Bound states of a waveguide junction with three leads

A · ↑
B C D
↓ · ↓

A to D are unit squares. Each arrow continues its row or column to infinity. With hard walls, bound the eigenvalues λₙ of −∇² below the continuum.

Bounds are rounded outwards (lower ones down, upper ones up). Gaps and binding energies come from the printed numbers.

The leads are 1 wide, so the continuum's edge is π² = 9.869604. Cutting off the leads and separating these pieces, with Neumann conditions on all sides that aren't entirely wall, can only lower any level that lies below the edge:

piece | size | hard on | levels/π²
A | 1×1 | left, right, top | too high: 1 + (1/2)² = 5/4
BCD | 3×1 | left, right | (1/3)² + 0 = 1/9; (2/3)² + 0 = 4/9; too high: 1 + 0 = 1

With two values below 1, at most two levels lie there. Hard walls around BCD give 10/9, too high to show binding.

Cut each lead off. A hard wall at the cut raises the levels. A Robin wall with the coefficient κ = √(t − ε), where t is that lead's threshold, can only lower any level that lies below the energy ε. With ε at the edge, finite elements (Lehmann–Goerisch from below, Ritz from above) bracket the count:

lead kept, in widths | Robin levels ≥ | hard levels ≤ | count | time
0 | 6.081, 7.234, 14.23 | 9.407, 12.30 | 1 to 2 | 0.2 s
1/2 | 7.383, 8.087, 12.05 | 8.006, 9.017, 14.55 | 2 | 0.4 s
3/2 | 7.645, 8.377, 10.44 | 7.677, 8.451, 12.19 | 2 | 0.4 s

Putting ε at each level gives the lower bounds below, and trial tails that decay at the rate κ give the upper ones. Binding is the edge minus the upper bound.

n | κ | lower | upper | binding/edge | gap/binding
1 | 1.485 | 7.66062 | 7.66102 | 22.4% | 0.018%
2 | 1.207 | 8.41215 | 8.41228 | 14.8% | 0.0089%

So exactly two levels lie below the edge. The maps give the trial probabilities in percent (uncertified), with the sign of ψ, or ± where both signs matter.

n = 1, with 15% in the leads:
 3  ·  ·
28 22 32

n = 2, with 23% in the leads:
 +5   ·   ·
+36  ±6 −30